Size consistency of a 2-RDM bound: 2 electrons in 2 orbitals of carbonyl sulfide with its O–C bond stretched to 1.50 Å, far from the π electrons of the anion O=C[CH-]S

A. Carbonyl sulfide (COS, SMILES O=C=S), with its O–C bond stretched from 1.15 to 1.50 Å. Bond lengths in Å: C–S 1.54. We keep 2 electrons in 2 localized RHF/6-31G orbitals, and freeze the other 28. Filled in the mean field: 1 = p(O). Empty: 2 = π*(C–S).

B. The anion C₂H₃OS⁻ (SMILES O=C[CH-]S, with its heavy atoms numbered from the left). Bond lengths in Å: O–C2 1.28; C2–C3 1.35. We keep 6 electrons in 4 delocalized RHF/6-31G orbitals, named by their main parts, and freeze the other 34. Filled in the mean field: 3 = p(O) + p(C2) + p(C3) + p(S), 4 = p(O) − p(C3) − p(S), 5 = p(O) − p(C2) − p(C3) + p(S). Empty: 6 = p(O) − p(C2) + p(C3).

H = Σ h_pq E_pq + ½ Σ (pq|rs)(E_pq E_rs − δ_qr E_ps), where E_pq = a_p†a_q + b_p†b_q, and a and b annihilate up and down electrons. Our bounds are for this finite model, defined by these rounded integrals, with h_pq = h_qp, (pq|rs) = (qp|rs) = (rs|pq) and all others zero. All energies are in millihartree.
h11 = −1180, h22 = −575, h33 = −1808, h44 = −1570, h55 = −1497, h66 = −1368, h12 = 137, h34 = −72, h35 = −6, h36 = −17, h45 = −105, h46 = 6, h56 = −51
(11|11) = 675, (11|22) = 358, (22|22) = 471, (33|33) = 422, (33|44) = 290, (33|55) = 328, (33|66) = 406, (44|44) = 349, (44|55) = 306, (44|66) = 275, (55|55) = 331, (55|66) = 349, (66|66) = 481
(12|12) = 78, (34|34) = 85, (35|35) = 86, (36|36) = 82, (45|45) = 85, (46|46) = 36, (56|56) = 85
(11|12) = −137, (22|12) = 40, (33|34) = 83, (33|35) = 24, (33|36) = 4, (33|45) = 79, (33|46) = 17, (33|56) = 63, (44|34) = −12, (44|35) = 27, (44|36) = 26, (44|45) = −28, (44|46) = 16, (44|56) = −13, (55|35) = −18, (55|36) = 20, (55|45) = 29, (55|46) = −11, (55|56) = −17, (66|34) = 35, (66|35) = −52, (66|36) = −41, (66|45) = 71, (66|46) = −29, (66|56) = 31
(34|35) = 54, (34|36) = 13, (34|45) = 54, (34|46) = 35, (34|56) = 68, (35|36) = 37, (35|45) = −1, (35|46) = 52, (35|56) = 44, (36|45) = 27, (36|46) = 15, (36|56) = −29, (45|46) = −4, (45|56) = 21, (46|56) = 36

A and B are so far apart that they don't interact, but we treat them as one system, so N = 8. Does the error of a lower bound add over the two, and how cheaply can we bound the energy E of the lowest singlet to within 0.05, using no density matrix that covers a whole molecule? The variational 2-RDM (two-electron reduced density matrix) lower bound, or bootstrap, is a semidefinite program. Its unknowns are the one- and two-body moments (expectation values), and it minimizes ⟨H⟩ under conditions that the true state meets. The moments that it finds, the minimizer, need not be those of any state. They can be taken real, and averaged over spin rotations, the changes of orbitals' signs that leave H unchanged and a common phase of A's orbitals. We start with the sum rules ⟨N⟩ = 8, ⟨E_pq N⟩ = 8⟨E_pq⟩ and ⟨S²⟩ = 0, and with ⟨O†O⟩ ≥ 0 for every O that removes two electrons (the P condition), adds two (Q) or moves one (G). At each step we try further conditions, going on to larger ones, up to a limit, if none gains much. We shortlist them by their results, and from that list keep the cheapest that meets the target, or else the cheapest that gains at least nine tenths as much as the best.

For orbital 1, say, n1 = E11, m1 = 2 − n1, S1 is its spin, and z1, s1 and d1 project on zero, single and double occupation. A configuration lists the number of electrons in each orbital. The upper bound comes from a trial state, here the lowest singlet eigenvector, at −7179.679. Its main configurations, with their weights rounded down, are 202220 95.8%, 202202 1.5%, 022220 0.81%, 200222 0.42%, 201212 0.39%, 202112 0.36%. Numbers are computed in floating point unless they are called proved. Proved bounds are rounded outwards. Unproved energies and gains can be off by 1 in their last digit, as we round them so that they add up. Working uses the printed numbers, an expectation value given without working uses the unrounded moments, and a 0 may be a small number rounded.

The best way to share the electrons is A with 2 electrons and spin 0, at −1692.1974, and B with 6 electrons and spin 0, at −5487.4813. On each alone, P, Q and G leave gaps of 0.000 and 0.000, which add up to 0.000. H has no terms that link A and B, so equally good minimizers can differ in the moments that do, and a difference or violation there may cost no energy.

Step 1. P, Q and G give −7180.659, which leaves a gap of 0.980. We show a few of the moments, rounded, in units of 10⁻⁴. We mostly pick ones that differ a lot from the trial state's, or that a test below depends on.
moment | meaning | trial state | minimizer
z1 | p(O) of A empty | 84 | 83
m1n2 | holes in p(O) of A times electrons in π*(C–S) of A | 374 | 552
m3n6 | holes in orbital 3 times electrons in orbital 6 | 265 | 344
m5n6 | holes in orbital 5 times electrons in orbital 6 | 781 | 914
n2n6 | electrons in π*(C–S) of A times electrons in orbital 6 | 12 | 566
S2·S5 | spin correlation of π*(C–S) of A and orbital 5 | 0 | −150
E63² | a pair from orbital 3 to orbital 6 | −1298 | −1507
Against the trial state, the minimizer changes the terms of H that move no electrons by +1.48. Among the others, it saves most on moving a pair from orbital 3 to orbital 6 (−1.71), then an electron from orbital 4 to orbital 5 (−0.67).
With K = n2 + n6 electrons excited, ⟨K(K − 1)⟩/⟨K⟩ would be 1 for double excitations alone. It is 0.97 in the trial state and 1.63 in the minimizer, whose excitations come in larger bunches.

From the trial state to the minimizer, A's mean number of electrons goes 2.0000 → 2.0220, its variance 0.0000 → 0.0032 and its squared spin 0.0000 → 0.0303. A's energy changes by +0.835, and B's by −1.815.

To find the numbered tests, we scan thousands of simple inequalities at the minimizer, and pick a few that it breaks, favouring short ones with a large estimated gain. For contrast, we sometimes add one that it meets.

(1) An odd number of electrons in orbitals 3, 4 and 6 leaves a net spin. With Y = m3 + m4 + 2 m5 − n6 − 1 and T = S3 − S4 + S6, Y + 2Tz is odd, so its square is at least 1, and averaging over rotations gives 3Y² + 4T² ≥ 3.
⟨Y²⟩ = ⟨1 − m3 − m4 + 3 n6 + 2 z3 + 2 z4 + 8 z5 + 2 d6 + 2 m3m4 + 4 m3m5 − 2 m3n6 + 4 m4m5 − 2 m4n6 − 4 m5n6⟩ = 10000 − 180 − 100 + 3(646) + 2(61) + 2(13) + 8(156) + 2(298) + 2(14) + 4(87) − 2(344) + 4(48) − 2(156) − 4(914) = 9562
⟨T²⟩ = ⟨¾ s3 + ¾ s4 + ¾ s6 − 2 S3·S4 + 2 S3·S6 − 2 S4·S6⟩ = ¾(59) + ¾(74) + ¾(49) − 2(−3) + 2(−7) − 2(4) = 120.5
⟨3Y² + 4T² − 3⟩ = 3(9562) + 4(120.5) − 30000 = −832, which is impossible. The trial state gives 16.8.

(2) An orbital that is empty or doubly occupied acts as a spin ½ (Anderson's pseudospin), which adding a pair flips. W = ¼[(n3 − 1)(n5 − 1) + (E35² + E53²)] is a product of the pseudospins of orbitals 3 and 5. It is ¼ or −¾ if neither is singly occupied, and otherwise 0. So W ≤ ¼(1 − s5).
⟨¼(1 − s5) − W⟩ = ⟨¼ m3 + ½ z5 − ¼ m3m5 − ½ E53²⟩ = ¼(180) + ½(156) − ¼(87) − ½(188) = 7.25, so it holds. The trial state gives 19.6.

(3) X = n2 − m1, the electrons in molecule A less 2, takes integer values, so X² ≥ X.
⟨X⟩ = ⟨n2 − m1⟩ = 515 − 294 = 221
⟨X²⟩ = ⟨m1 + n2 + 2 z1 + 2 d2 − 2 m1n2⟩ = 294 + 515 + 2(83) + 2(83) − 2(552) = 37
⟨½X(X − 1)⟩ = ½(37) − ½(221) = −92, which is impossible. The trial state gives 0.

Erdahl's T2 condition is ⟨O†O + OO†⟩ ≥ 0 for any sum O of products of a creator followed by two annihilators. The three-body terms cancel. T2′ extends T2 by letting each of its two squares add its own single annihilators, on any of the same orbitals, to O. Braces limit O to some orbitals. Three sets in braces give the orbitals for each of O's three factors. Doublet or quartet limits O to that spin.
A condition's cost is its number of Lagrange multipliers: one for an equation or inequality, and r(r + 1)/2 for each spin block with r rows, which makes 2034 for P, Q and G. Its least eigenvalue is that of its matrix at the current minimizer, in the moments' units, with a row for each distinct product of operators. Its gain is the rise in the bound when we add it and solve again.
We usually include T1 or T2 on one whole molecule, drawn at random. To search for good orbitals for another condition, we estimate the gains of many choices, solve with up to three of the most promising, and list the best. Other candidates may just take the orbitals of a numbered test. In all we solve with 13 conditions, and list 8.
condition | cost | least eigenvalue | gain
(3) alone | 1 | – | 0.916
(1) alone | 1 | – | 0.538
(2) alone | 1 | – | 0.000
quartet T2 on {1,2,5} | 45 | −34 | 0.459
T2′ on {5,6} | 81 | −33 | 0.403
T2′ on {3,5,6}†{6}{5,6} | 126 | −35 | 0.550
quartet T2 on {4,5,6}†{1,5,6}{2,5,6} | 171 | −39 | 0.611
T2 on {3,4,5,6} | 2380 | −47 | 0.903
We keep (3) alone, and the gap falls to 0.064.

Step 2. The unit is now 10⁻⁵.
moment | meaning | trial state | minimizer
m1n6 | holes in p(O) of A times electrons in orbital 6 | 121 | 1615
n2n6 | electrons in π*(C–S) of A times electrons in orbital 6 | 121 | 1752
S2·S6 | spin correlation of π*(C–S) of A and orbital 6 | 0 | −39
E63² | a pair from orbital 3 to orbital 6 | −12982 | −13169
E65² | a pair from orbital 5 to orbital 6 | −24548 | −24689
⟨K(K − 1)⟩/⟨K⟩ is 1.35, against 0.97 in the trial state.

A's mean number of electrons goes 2.0000 → 2.0008, its variance 0.0000 → 0.0008 and its squared spin 0.0000 → 0.0006. A's energy changes by +0.055, and B's by −0.119.

(4) An odd number of electrons in p(O) of A, π*(C–S) of A and orbital 6 leaves a net spin. With Y = m1 − n2 + n6 − 1 and T = S1 + S2 + S6, Y + 2Tz is odd, so 3Y² + 4T² ≥ 3.
⟨Y²⟩ = ⟨1 − m1 + 3 n2 − n6 + 2 z1 + 2 d2 + 2 d6 − 2 m1n2 + 2 m1n6 − 2 n2n6⟩ = 100000 − 2059 + 3(2143) − 5906 + 2(840) + 2(841) + 2(2858) − 2(3741) + 2(1615) − 2(1752) = 99786
⟨T²⟩ = ⟨¾ s1 + ¾ s2 + ¾ s6 + 2 S1·S2 + 2 S1·S6 + 2 S2·S6⟩ = ¾(378) + ¾(461) + ¾(190) + 2(−283) + 2(0) + 2(−39) ≈ 128
⟨3Y² + 4T² − 3⟩ = 3(99786) + 4(128) − 300000 = −130, which is impossible. The trial state gives 0.

T1 is like T2, but for products of three annihilators.
We solve with 10 conditions, and list 7.
condition | cost | least eigenvalue | gain
(4) alone | 1 | – | 0.002
T1 on {1,2,3} | 37 | 0.01 | 0.000
quartet T2 on {3,4,6} | 45 | −4.6 | 0.004
quartet T2 on {3,5,6} | 45 | −2.7 | 0.002
(4) for every choice of orbitals | 60 | – | 0.002
T2′ on {3,5,6}†{6}{3,5} | 192 | −1.7 | 0.001
T2 on {3,4,5,6} | 2380 | −46 | 0.064
We keep T2 on {3,4,5,6}, and the gap falls to 0.000.

We can ask that a few orbitals have a positive reduced density matrix, with only the electron numbers and spins that the other orbitals can complete. Its higher moments are new unknowns, shared with any other condition on those orbitals.
In place of our additions, the density matrices of {1,2} and {3,4,5,6} would treat each molecule exactly, cost 522 and leave 0.000. Since H conserves A's number of electrons, we could also fix it with further sum rules, and take the least of the bounds for all possible numbers. For those nearest the trial state's, P, Q and G alone then give −6191.466 for 1, −7179.679 for 2 and −7055.074 for 3.

Our two additions cost 2381, and meet the target. Leaving out each addition in turn would lose 0.077 and 0.064. For comparison, P, Q and G would leave 0.000 with all of T1 at a cost of 2695, or 0.000 with all of T2′ at a cost of 30201.

For the conditions that we kept, the Lagrange multipliers write H as a constant plus terms with nonnegative expectation values (a sum-of-squares certificate, too long to print). Rounding them and the trial state, checking in exact arithmetic and rounding the result outwards proves −7179.679 ≤ E ≤ −7179.678.